Raising a lower bound a few Pauli strings at a time: 6 electrons in 6 orbitals of [HC≡C···H···SiH₃]⁺ with H1 1.45 Å from C2 and 1.58 Å from Si

The reacting complex [HC≡C···H···SiH₃]⁺, with H1 1.45 Å from C2 and 1.58 Å from Si, in a straight line. Its heavy atoms lie along y. Bond lengths in Å: C2–C3 1.19. We keep 6 electrons in 6 localized RHF/def2-SVP orbitals, and freeze the other 24. Filled in the mean field: 1 = σ(C2–H1–Si), 2 = πx(C2–C3), 3 = πz(C2–C3). Empty: 4 = πx*(C2–C3), 5 = πz*(C2–C3), 6 = σ*(H1–C2).

We keep only the states in which each of the orbital pairs (1, 6), (2, 4) and (3, 5) holds one up and one down electron. Each electron is then a qubit, which is 0 in the first orbital of its pair and 1 in the second. Qubits 1, 2 and 3 are the pairs' up electrons, and 4, 5 and 6 their down electrons. Leaving out states can only raise the energy, so a lower bound for these qubits is not one for the whole active space. In Pauli strings, with rounded coefficients in millihartree and without its constant or any very small terms, H is defined as the average of this sum and its image under the exchange of qubits 1 ↔ 4, 2 ↔ 5 and 3 ↔ 6:
−79 X1 − 634 Z1 − 17 X2 − 402 Z2 − 17 X3 − 402 Z3 − 42 X1X2 − 3 X1Z2 − 25 Z1X2 − 42 X1X3 − 3 X1Z3 − 25 Z1X3 + 160 X1X4 + 80 X1Z4 + 21 Z1Z4 − 73 X1X5 + 3 X1Z5 − 33 Z1X5 − 73 X1X6 + 3 X1Z6 − 33 Z1X6 + 188 X2X3 + 21 X2Z3 − 4 Y2Y3 + 21 Z2X3 + 5 Z2Z3 + 138 X2X5 + 29 X2Z5 + 8 Z2Z5 + 220 X2X6 + 24 X2Z6 + 24 Z2X6 + 11 Z2Z6 + 138 X3X6 + 29 X3Z6 + 8 Z3Z6

E₀ is the lowest eigenvalue of this H. Its energy is linear in the moments, the expectation values of Pauli strings. As H is real, we can take the state to be real, so that strings with an odd number of Y's have moment zero. We also average the state over the exchange, so that a string and its image have the same moment. Minimizing ⟨H⟩ over all values of the moments that meet a chosen set of necessary conditions is a semidefinite program, and gives a lower bound (the moment or sum-of-squares hierarchy, or bootstrap).

The conditions that we impose are:
- Box bounds: every moment is within ±1.
- The square O†O has ⟨O†O⟩ ≥ 0 for every real combination O of the operators in a chosen basis, so that their moment matrix ⟨A†B⟩ is positive semidefinite. The basis can hold 1 and any string on one or two qubits, times i if it has an odd number of Y's. Products follow from X² = Y² = Z² = 1, XY = iZ, YZ = iX and ZX = iY. A moment enters the program when it first appears in H or in a condition, so a larger basis can bring new unknowns. So we test a candidate on the known part of its matrix, leaving out the operators whose products with it are new moments.

This H is small enough to diagonalize, so we do that first. To make a trial state, we take the main kets of the exact lowest state, and optimize and round their amplitudes. This trial state, which we don't normalize, gives an upper bound. Its kets give the qubits in order, with Z = 1 on 0 and Z = −1 on 1.
ψ = 500|000000⟩ − 68|010010⟩ − 68|001001⟩ − 62|100100⟩ − 45|001010⟩ − 45|010001⟩ − 27|011000⟩ − 26|000011⟩ + 20|011011⟩ + 14|010100⟩ + 14|001100⟩ + 14|100010⟩ + 14|100001⟩ + 9|110110⟩ + 9|101101⟩ − 8|010000⟩ − 8|001000⟩ − 8|000100⟩ − 7|100000⟩ + 6|101110⟩ + 6|110101⟩ − 4|011110⟩ − 4|011101⟩ − 4|110011⟩ − 4|101011⟩ + 3|111100⟩ + 3|100111⟩ − 3|111111⟩ + 2|110100⟩ + 2|101100⟩ + 2|100110⟩ + 2|100101⟩
Its energy is U ≈ −1476.523, and its correlation energy, counted from its first ket, is 92. By the gap we mean U minus the lower bound, and by a gain or loss a rise or fall of the lower bound. We also use E₀ to judge our progress and decide when to stop.

We start with these operators in the basis:
Basis: 1, X1, Z1, X2, Z2, X3, Z3, X4, Z4, X5, Z5, X6, Z6
The bound is then −1924.

At each step we look for single operators or small groups that would rule out the current minimizer, and shortlist them, mainly by cheap estimates that use ψ. We try each candidate by solving again, and keep the one that raises the bound most per operator. Those that we show or work through are picked afterwards: the winner, and a sample that favours large gains and violations. Choices are made before rounding, and ties or very near ties are broken arbitrarily. Gains, losses and computed bounds follow from the rounded gaps, so a very small gain or loss shows as zero. Moments, matrix entries, weights and other diagnostics are each rounded from unrounded values, so they can disagree in the last digits, or show as zero when small. Numbers are computed in floating point unless they are called proved. Proved bounds are rounded outwards, and the windows between them come from the printed numbers, as do percentages. By the minimizer we mean the optimal moments, taken near their analytic centre if they aren't unique.

The dual solution is a certificate: it writes ⟨H⟩ as the bound plus nonnegative terms, such as weighted squares. A term's slack is its value in ψ, so the slacks add up to the gap and show where the bound, or ψ, falls short. In a tight certificate, an operator's square can therefore have a large weight only if the operator nearly annihilates ψ. A certificate's split into squares isn't unique, so squares that we quote in different places can come from different splits.

Step 1. The gap is 447. We try 30 candidates, and show 11.
Terms with most slack, taking at most one from each block: the square of X1 + X4 − 0.96 X2 − 0.96 X3 + … with weight 46 has 152.
(a) The minimizer has ⟨X1X5⟩ = 1.00 (0.05 in ψ; coefficient −73 in ⟨H⟩, counting every term with this moment) and ⟨Z1⟩ = 1.00. For O = X1 + 0.7 iY1 − 0.7 X5,
⟨O†O⟩ = 1.98 − 1.4⟨Z1⟩ − 1.4⟨X1X5⟩ = 1.98 − 1.40 − 1.40 = −0.82, against 0.55 in ψ.
Adding iY1 gains 195.
(b) The minimizer has ⟨X1X4⟩ = −0.99 (−0.24 in ψ; coefficient 160 in ⟨H⟩). For O = Z1 − X1X4 − 1.4,
⟨O†O⟩ = 3.96 − 2.8⟨Z1⟩ + 2.8⟨X1X4⟩ = 3.96 − 2.80 − 2.77 = −1.61, against 0.57 in ψ.
Adding X1X4 would bring in 4 new moments. It gains 143.
Gains from other candidates: iX1Y4 → 143; iY1X4 → 143; Y1Y5 and Z1Z5 → 48; iY2Z3 and iZ2Y3 → 158; Y2Y4 and Z2Z4 → 48; Z3X6 → 77; iX5Y6 → 51; iY5X6 → 51; iZ5Y6 → 114.
We keep iY1. To see why iY1 and X1 go together, note that iY1|000000⟩ = −X1|000000⟩. So this ket of ψ is annihilated by iY1 + X1. Its square averages to 0.068 in ψ, against 1.0 for iY1 alone. The new certificate has iY1 in the square of X1 + 0.94 iY1 + 0.28 X4 − 0.3 + …, with weight 284.

Step 2. The gap is 251.5. We try 30 candidates, and show 13.
(a) The minimizer has ⟨X2X3⟩ = 1 (−0.06 in ψ; coefficient 188 in ⟨H⟩), ⟨Y2Y3⟩ = 1 (0.15 in ψ; coefficient −4 in ⟨H⟩) and ⟨Z2Z3⟩ = 1. For O = X2 − X3 + iY2Z3,
⟨O†O⟩ = 3 − 2⟨X2X3⟩ − 2⟨Z2Z3⟩ − 2⟨Y2Y3⟩ = 3.00 − 2.00 − 2.00 − 2.00 = −3.00, against 1.0 in ψ.
Adding iY2Z3 would bring in the new moment ⟨Y1Y2Z3⟩. It gains 98.9.
(b) For O = Z5 − Z6 − iY5X6,
⟨O†O⟩ = 3 − 2⟨Z2Z3⟩ − 2⟨X2X3⟩ − 2⟨Y2Y3⟩ = 3.00 − 2.00 − 2.00 − 2.00 = −3.00, against 1.0 in ψ.
Adding iY5X6 would bring in the new moment ⟨Y1Y5X6⟩. It gains 37.7.
Gains from other candidates: iY2 → 143.2; iY5 → 143.2; iY5 and iY6 → 241.9; iY6 → 143.2; X2X3, Y2Y3 and Z2Z3 → 38.6; iY2X3 → 37.7; iY2Z3 and iZ2Y3 → 119.8; Z2X5 → 68.5; iX3Y6 → 68.6; iY5Z6 → 98.9; iZ5Y6 → 98.9.
We keep iY2. Note that iY2|000000⟩ = −X2|000000⟩. So this ket of ψ is annihilated by iY2 + X2. Its square averages to 0.12 in ψ, against 1.0 for iY2 alone. The new certificate has iY2 in the square of X2 + 0.91 iY2 + 0.45 X6 + 0.35 X5 + …, with weight 195.

In tables, O combines the new operators, and perhaps some already in the basis, so that its square has a negative average at the minimizer.

Step 3. The gap is 108.3. We try 29 candidates, and show 8.
The off-diagonal moments that lower the minimizer's energy most, relative to ψ, are ⟨X3X6⟩ = −1.00 (−0.25 in ψ; coefficient 138 in ⟨H⟩), ⟨X2X5⟩ = −0.38 (−0.25 in ψ; coefficient 138 in ⟨H⟩) and ⟨X2X6⟩ = −0.21 (−0.15 in ψ; coefficient 220 in ⟨H⟩).
The minimizer has ⟨Y2Y3⟩ = 1 (0.15 in ψ; coefficient −4 in ⟨H⟩), ⟨X3X6⟩ = −1.00 (−0.25 in ψ; coefficient 138 in ⟨H⟩) and ⟨Z1Z3⟩ = 0.94. For O = X6 + iZ4Y6 + 0.6 X3 − 0.6 iZ4Y5,
⟨O†O⟩ = 2.72 − 2⟨Z1Z3⟩ + 1.2⟨X3X6⟩ − 1.2⟨Y2Y3⟩ = 2.72 − 1.88 − 1.20 − 1.20 = −1.56, against 0.42 in ψ.
Adding iZ4Y5 and iZ4Y6 would bring in 5 new moments. They gain 56.2, and separately they gain 0.0 and 52.7.
Other candidates:
add | O | ⟨O†O⟩ | in ψ | gain
iY3 | iY3 − 0.7 iY2 + 0.7 X3 | −0.82 | 0.45 | 98.7
iY6 | X6 + 0.7 X3 + 0.7 iY6 | −0.82 | 0.32 | 95.4
iY2X5 | Z2 − 0.9 Z4 + 0.4 iY2X5 | −0.092 | 0.13 | 0.2
iY3Z5 | X3 + 0.7 X6 + 0.7 iY3Z5 | −0.68 | 0.35 | 35.0
X3X6 | Z3 − X3X6 − 1.4 | −1.6 | 0.63 | 72.6
iY3X6 | Z3 + 0.7 iY3X6 − 0.7 | −0.82 | 0.32 | 72.3
Z3X6 | X6 + 0.7 X3 − 0.7 Z3X6 | −0.82 | 0.32 | 71.4
We keep iY3. Note that iY3|000000⟩ = −X3|000000⟩. So this ket of ψ is annihilated by iY3 + X3. Its square averages to 0.12 in ψ, against 1.0 for iY3 alone. The new certificate has iY3 in the square of X3 + 0.93 iY3 + 0.32 X6 + 0.23 X5 + …, with weight 190.

Step 4. The gap is 9.55. We try 29 candidates, and show 6.
Terms with most slack: the square of X2 + X3 + 0.79 iY2 + 0.79 iY3 + … with weight 55 has 3.4.
Off the diagonal, the energy is lowered most by ⟨X1X4⟩ = −0.278 (−0.244 in ψ; coefficient 160 in ⟨H⟩), ⟨X2X5⟩ = −0.282 (−0.249 in ψ; coefficient 138 in ⟨H⟩), ⟨X3X6⟩ = −0.282 (−0.249 in ψ; coefficient 138 in ⟨H⟩) and ⟨X2X6⟩ = −0.171 (−0.150 in ψ; coefficient 220 in ⟨H⟩).
The minimizer has ⟨Z3Z6⟩ = 0.71 (0.96 in ψ) and ⟨Z3⟩ = 0.926. For O = Z3 + Z6 − Z3Z6 − 1,
⟨O†O⟩ = 4 + 4⟨Z3Z6⟩ − 8⟨Z3⟩ = 4.00 + 2.84 − 7.41 = −0.57, against 0.30 in ψ.
Adding Z3Z6 would bring in 4 new moments. It gains 1.06.
Other candidates:
add | O | ⟨O†O⟩ | in ψ | gain
X1X4 | Z1 + Z4 − 0.5 X1X4 − 2 | −0.30 | 0.020 | 2.46
X1Z4 | X1 + 0.5 iY1 − 0.5 X1Z4 + 0.3 X4 | −0.075 | 0.0082 | 2.30
Z1Z4 | Z1 + Z4 − Z1Z4 − 1 | −0.33 | 0.24 | 1.26
Z2Z5 | Z2 + Z5 − Z2Z5 − 1 | −0.55 | 0.30 | 1.06
Z2Z6 | Z2 + Z6 − Z2Z6 − 1 | −0.55 | 0.15 | 0.83
We keep X1X4.

Step 5. The gap is 7.09. We try 29 candidates, and show 11.
Terms with most slack: the square of X2 + X3 + 0.79 iY2 − 0.84 + … with weight 52 has 3.3.
(a) The minimizer has ⟨Z2Z3⟩ = 1.000 (0.90 in ψ) and ⟨X2X5⟩ = −0.28. For O = X2 + iY2Z3 + 0.3 X5,
⟨O†O⟩ = 2.09 − 2⟨Z2Z3⟩ + 0.6⟨X2X5⟩ = 2.090 − 2.000 − 0.168 = −0.078, against 0.15 in ψ.
Adding iY2Z3 would bring in the new moment ⟨Y1Y2Z3⟩. It gains 1.24.
(b) The minimizer has ⟨X3X6⟩ = −0.28. For O = X3 + iZ2Y3 + 0.3 X6,
⟨O†O⟩ = 2.09 − 2⟨Z2Z3⟩ + 0.6⟨X3X6⟩ = 2.090 − 2.000 − 0.168 = −0.078, against 0.15 in ψ.
Adding iZ2Y3 would bring in the new moment ⟨Y1Z2Y3⟩. It gains 1.24.
Gains from other candidates: X2X5 → 1.00; iX2Y5 → 0.29; X2Z5 and iY2Z5 → 1.25; Z2Z5 → 0.91; Z2Z6 → 0.81; X3Z5 and iY3Z5 → 0.87; iY3Z5 → 0.35; X3X6 → 1.00; Z3Z6 → 0.91.
We keep iY2Z3. The new certificate has iY2Z3 in the square of X3 + 0.94 iY3 + 0.26 X6 − 0.17 iY2Z3 + …, with weight 169.

Step 6. The gap is 5.85. We try 29 candidates, and show 7.
Off the diagonal, the energy is lowered most by ⟨X2X5⟩ = −0.279 (−0.249 in ψ; coefficient 138 in ⟨H⟩), ⟨X2X6⟩ = −0.167 (−0.150 in ψ; coefficient 220 in ⟨H⟩) and ⟨X3X6⟩ = −0.272 (−0.249 in ψ; coefficient 138 in ⟨H⟩).
add | O | ⟨O†O⟩ | in ψ | gain
iY1X4 | X1X4 + 0.9 iY1X4 + 0.7 Z2 + 0.7 Z5 − 1 | −0.060 | 0.20 | 0.09
iZ2Y3 | X2 − X3 + iY2Z3 − iZ2Y3 | −0.050 | 0.032 | 1.06
Z2X5, iZ2Y5 | Z2X5 − 0.5 X5 + 0.5 iZ2Y5 + 0.3 iY2 | −0.071 | 0.039 | 0.73
Z2Z5 | Z2 + Z5 − Z2Z5 − 1 | −0.53 | 0.30 | 0.45
Z2Z6 | Z2 + Z6 − Z2Z6 − 1 | −0.10 | 0.15 | 0.30
iY3Z6 | iY3 + 0.6 X3 − 0.5 iY3Z6 − 0.3 X2 − 0.3 iY2Z3 | −0.021 | 0.10 | 0.15
Z3Z6 | Z3 + Z6 − Z3Z6 − 1 | −0.52 | 0.30 | 0.48
We keep iZ2Y3.

Step 7. The gap is 4.79. We try 29 candidates, and show 6.
Terms with most slack: the square of X2 + X3 + 0.92 iY2 − 1.5 + … with weight 21 has 3.0.
The minimizer has ⟨Z2Z5⟩ = 0.73 (0.96 in ψ) and ⟨Z2⟩ = 0.931. For O = X2 + iY2 − X2Z5 − iY2Z5,
⟨O†O⟩ = 4 − 8⟨Z2⟩ + 4⟨Z2Z5⟩ = 4.00 − 7.45 + 2.92 = −0.53, against 0.30 in ψ.
Adding X2Z5 and iY2Z5 would bring in 13 new moments. They gain 1.11, and separately they gain 0.54 and 0.15.
Gains from other candidates: X2Z5 → 0.54; Z2Z5 → 0.44; iY3Z5 → 0.15; X3X6 → 0.53; Z3Z6 → 0.44.
We keep X2Z5 and iY2Z5. Note that X2Z5|000000⟩ = X2|000000⟩. So this ket of ψ is annihilated by X2Z5 − X2. Its square averages to 0.12 in ψ, against 1.0 for X2Z5 alone. The new certificate has X2Z5 in the square of X2 + 0.69 iY2 − 0.64 X2Z5 + 0.11 Z5 + …, with weight 22, and its cross terms with X2Z5 supply −3.0 of the coefficient −17 of ⟨X2⟩ in ⟨H⟩.

Step 8. The gap is 3.68. We try 29 candidates, and show 12.
(a) The minimizer has ⟨X1Z2X4⟩ = −0.51 (−0.23 in ψ; coefficient 0 in ⟨H⟩) and ⟨Z1⟩ = 0.96. For O = X1X4 + 0.9 iY1X4 + 0.5 Z2,
⟨O†O⟩ = 2.06 − 1.8⟨Z1⟩ + ⟨X1Z2X4⟩ = 2.060 − 1.728 − 0.510 = −0.178, against 0.093 in ψ.
Adding iY1X4 would bring in 6 new moments. It gains 0.29.
(b) The minimizer has ⟨Z3Z6⟩ = 0.74 (0.96 in ψ), ⟨Z3⟩ = 0.931 and ⟨X3X6⟩ = −0.27. For O = X3 + 0.5 iY3 − 0.5 X3Z6 + 0.3 X6,
⟨O†O⟩ = 1.59 − 2⟨Z3⟩ + 0.6⟨X3X6⟩ + 0.5⟨Z3Z6⟩ = 1.590 − 1.862 − 0.162 + 0.370 = −0.064, against 0.039 in ψ.
Adding X3Z6 would bring in 12 new moments. It gains 0.85.
Gains from other candidates: iY5 → 0.70; iX1Y4 → 0.30; Z1Z5 → 0.20; Z2X4 → 0.22; iZ2Y5 → 0.48; iY2Z6 → 0.50; X3X6 → 0.78; Z3Z6 → 0.70; X4Z5 → 0.23; Z4Z5 → 0.21.
We keep X3Z6. Note that X3Z6|000000⟩ = X3|000000⟩. So this ket of ψ is annihilated by X3Z6 − X3. Its square averages to 0.12 in ψ, against 1.0 for X3Z6 alone. The new certificate has X3Z6 in the square of X3 + 0.56 iY3 − 0.43 X3Z6 + 0.26 X6 + …, with weight 13.

Step 9. The gap is 2.832. We try 29 candidates, and show 11.
Terms with most slack: the square of iY3 + 0.98 X3 + 0.62 X2 + 0.46 iY2 + … with weight 131 has 1.0.
(a) The minimizer has ⟨X2Z3X6⟩ = −0.38 (−0.16 in ψ; coefficient 0 in ⟨H⟩), ⟨Z2⟩ = 0.94, ⟨Z3⟩ = 0.93 and ⟨X2X6⟩ = −0.17. For O = X5 + 0.9 iY5 + 0.9 X3Z6 − 0.7 X3,
⟨O†O⟩ = 3.11 − 1.8⟨Z2⟩ + 1.8⟨X2Z3X6⟩ − 1.4⟨X2X6⟩ − 1.26⟨Z3⟩ = 3.11 − 1.69 − 0.68 + 0.24 − 1.17 = −0.19, against 0.15 in ψ.
Adding iY5 would bring in 4 new moments. It gains 0.846.
(b) The minimizer has ⟨X1Z2X4⟩ = −0.42 (−0.23 in ψ; coefficient 0 in ⟨H⟩) and ⟨Z1⟩ = 0.964. For O = X1X4 + 0.9 iX1Y4 + 0.4 Z2,
⟨O†O⟩ = 1.97 − 1.8⟨Z1⟩ + 0.8⟨X1Z2X4⟩ = 1.970 − 1.735 − 0.336 = −0.101, against 0.048 in ψ.
Adding iX1Y4 would bring in 6 new moments. It gains 0.445.
Gains from other candidates: iY6 → 0.401; iY1X4 → 0.427; X2Z3, Z2X5 and X2Z6 → 1.050; Z2X5 → 0.541; X2Z6 → 0.384; iZ3Y5 → 0.430; Z4Z6 → 0.100; X5Z6 → 0.184; Z5X6 → 0.275.
We keep iY5. The new certificate has iY5 in the square of X5 + 0.83 iY5 + 0.35 iY2 + 0.34 X2 + …, with weight 150.

Step 10. The gap is 1.986. We try 29 candidates, and show 9.
add | O | ⟨O†O⟩ | in ψ | gain
iZ1Y2 | iY2 + 0.7 X2 − 0.4 iZ1Y2 + 0.2 X5 + 0.1 X6 − 0.1 iZ2Y3 | −0.016 | 0.016 | 0.362
X1Z3, iY1Z3 | X1Z3 + 0.9 iY1Z3 + 0.4 X4 | −0.15 | 0.048 | 0.241
iX1Y4 | X1X4 + 0.9 iX1Y4 + 0.8 Z3 − 0.5 | −0.30 | 0.088 | 0.480
iY1X4 | X1X4 + 0.9 iY1X4 + 0.8 Z6 − 0.5 | −0.30 | 0.088 | 0.462
iY2Z6 | iY3 + 0.9 X3 − 0.8 iY2Z6 − 0.4 X2 + 0.3 X6 − 0.2 X2Z5 | −0.10 | 0.055 | 0.179
Z3X6 | X1 + 0.9 iY1 − 0.7 Z3X6 + 0.6 X6 + 0.2 X4 | −0.15 | 0.067 | 0.159
iZ3Y6 | iY5 + 0.9 X5 − 0.6 iZ3Y6 − 0.5 X6 − 0.2 iY3 + 0.2 X2Z5 | −0.089 | 0.020 | 0.187
X4Z5 | X1 + 0.9 iY1 + 0.4 X4Z5 | −0.11 | 0.048 | 0.196
X4Z6 | X1 + 0.9 iY1 + 0.8 X4Z6 − 0.5 X4 | −0.30 | 0.088 | 0.244
We keep iX1Y4.

Step 11. The gap is 1.506. We try 29 candidates, and show 8.
Terms with most slack: the square of X3 + 0.92 iY3 + 0.48 X5 + 0.43 X2 + … with weight 188 has 0.70.
add | O | ⟨O†O⟩ | in ψ | gain
X1X5, iX1Y5 | X1X4 + 0.8 iX1Y4 − 0.7 Z1 + 0.25 iX1Y5 + 0.2 X1X5 + 0.9 | −0.0041 | 0.0046 | 0.097
Z2X3 | iY5 + 0.9 X5 − 0.8 Z2X3 + 0.6 X3Z6 − 0.4 iY2Z3 − 0.4 iZ2Y3 | −0.060 | 0.075 | 0.136
iY2Z6 | iY3 + 0.9 X3 − 0.8 iY2Z6 − 0.6 X2Z5 + 0.3 X6 | −0.082 | 0.082 | 0.172
iY3Z5 | iY3Z5 + 0.9 iY2Z3 − 0.9 iY2Z5 − 0.8 iZ2Y3 − 0.6 iY3 − 0.6 X3Z6 | −0.021 | 0.086 | 0.192
iZ3Y5 | iY2 + 0.9 X2 − 0.66 iY3 − 0.62 X3 − 0.34 iY5 + 0.2 iZ3Y5 | −0.0010 | 0.0053 | 0.299
Z3X6 | X1 + 0.9 iY1 − 0.9 Z3X6 + 0.7 X6 | −0.14 | 0.17 | 0.195
X4Z6 | X3 + X4 − X3Z6 − X4Z6 | −0.44 | 0.26 | 0.055
X5Z6 | X3 + 0.73 iY3 + 0.26 X6 − 0.24 X3Z6 + 0.14 X5Z6 − 0.1 iY2 | −0.0013 | 0.013 | 0.043
We keep iZ3Y5.

Step 12. The gap is 1.207. We try 29 candidates, and show 7.
The minimizer has ⟨Y2Z3Y6⟩ = 0.246 (0.16 in ψ; coefficient 0 in ⟨H⟩), ⟨Z2X3X5⟩ = −0.121 (−0.16 in ψ; coefficient 0 in ⟨H⟩), ⟨Z3⟩ = 0.938 and ⟨Z2Z3Z5⟩ = 0.949. For O = iY2Z3 − 0.9 iY6 − 0.8 X6 + 0.8 X2Z5,
⟨O†O⟩ = 3.09 − 1.8⟨Y2Z3Y6⟩ − 1.6⟨Z2Z3Z5⟩ − 1.44⟨Z3⟩ − 1.28⟨Z2X3X5⟩ = 3.090 − 0.443 − 1.518 − 1.351 + 0.155 = −0.067, against 0.15 in ψ.
Adding iY6 would bring in 4 new moments. It gains 0.307.
Gains from other candidates: Z2X5, iY3Z6 and iZ3Y6 → 0.403; Z2X5 and iY5Z6 → 0.304; iY2Z6 → 0.168; iY3Z5 → 0.155; iZ3Y6 → 0.285; X4Z6 → 0.046.
We keep iY6.

Step 13. The gap is 0.900. We try 29 candidates, and show 5.
Terms with most slack: the square of X3 + 0.88 iY3 + 0.64 X2 + 0.63 X5 + … with weight 130 has 0.36.
Off the diagonal, the energy is lowered most by ⟨X1X4⟩ = −0.248 (−0.244 in ψ; coefficient 160 in ⟨H⟩), ⟨X1X6⟩ = 0.062 (0.054 in ψ; coefficient −73 in ⟨H⟩), ⟨X2X5⟩ = −0.252 (−0.249 in ψ; coefficient 138 in ⟨H⟩) and ⟨X1X5⟩ = 0.060 (0.054 in ψ; coefficient −73 in ⟨H⟩).
add | O | ⟨O†O⟩ | in ψ | gain
iY4 | X4 + iY4 − 0.7 X3Z6 − 0.6 iY3 − 0.2 iY1 | −0.086 | 0.055 | 0.119
iY3Z6 | X3Z6 + iY3Z6 − 0.3 X6 − 0.2 X4 − 0.2 iY5 | −0.013 | 0.033 | 0.065
Z3X6 | Z3X6 − 0.9 X1 − 0.9 X6 − 0.8 iY1 − 0.3 X3Z6 | −0.12 | 0.093 | 0.060
Z4Z5 | Z4 + Z5 − Z4Z5 − 1 | −0.042 | 0.0092 | 0.016
X4Z6 | X3 + X4 − X3Z6 − X4Z6 | −0.17 | 0.26 | 0.045
We keep iY4.

With 14 operators added, the bound is −1477.304 and the gap is 0.781. We stop here to keep the program small.

Putting every allowed operator into the basis would leave a gap of 0.301.

A cheaper search takes the candidate with the highest score per operator at each step, without trying the others. Let −v be the lowest eigenvalue that the candidate's block would have at the minimizer, and s the average in ψ of that eigenvector's square. From the same start, each score picks up to 13 operators, and stops sooner if it finds no candidate that fits. These are its picks, and the gap after each:
By the violation v: iX2Y3 → 396; iY2X5 → 349; iX1Y4 → 216.6; iX1Y5 → 199.5; iX1Y6 → 184.2; iY6 → 49.1; iY1X4 → 46.8; iY1X5 → 35.3; iX2Y5 → 34.1; Z3Z6 → 33.0; iY2 → 12.07; Y1Y6 → 11.80; X1Z4 → 7.59.
By the relative violation v/(v + s): iX1Y4 → 304; X1Z4 → 298.3; iY1X4 → 295.0; iY2X5 → 233.6; iX2Y5 → 232.9; iY3X5 → 187.2; iY3X6 → 139.8; Z1X3 → 139.1; Z1X6 → 139.0; iX3Y5 → 94.9; Z1Z4 → 94.5; iX3Y6 → 86.9; Z1X2 → 70.1.
By their product v²/(v + s): iX2Y3 and iY2X3 → 394; iX1Y4 → 253.7; iX2Y5 → 215.3; iY3 → 76.7; iX2Y4 → 43.0; iY1X4 → 38.4; iY2X5 → 28.30; Z3X4 → 26.32; X1X4 → 26.21; X2X4 and iZ3Y4 → 22.01; Z3Z6 → 21.24.
The search above left 0.900 after 13 operators.

The sum-of-squares certificate for the conditions that we chose, rounded to rational numbers and verified in exact arithmetic, proves E₀ ≥ −1477.305. These are some of its main squares:
weight | operator | slack
281 | X1 + 0.96 iY1 + 0.27 X4 − 0.3 + … | 0.19
214 | X3 + 0.81 iY3 + 0.39 X5 + 0.34 X2 + … | 0.24
144 | X5 + 0.88 iY5 − 0.3 iY2Z5 + 0.26 X2 + … | 0.17
15 | iY2 + 0.75 X2 + 0.29 X2Z5 − 0.29 iY6 + … | 0.04
8.4 | X6 + 0.98 iY6 + 0.48 X2 − 0.54 + … | 0.05
4.6 | iY4 + 0.97 X4 − 0.25 iY1 + 0.3 + … | 0.01

With the trial state, we have proved −1477.305 ≤ E₀ ≤ −1476.523, a window of 0.782, or 0.85% of ψ's correlation energy. Our earlier diagonalization gave E₀ ≈ −1476.824, so the lower bound is off by 0.481 and the upper by 0.301.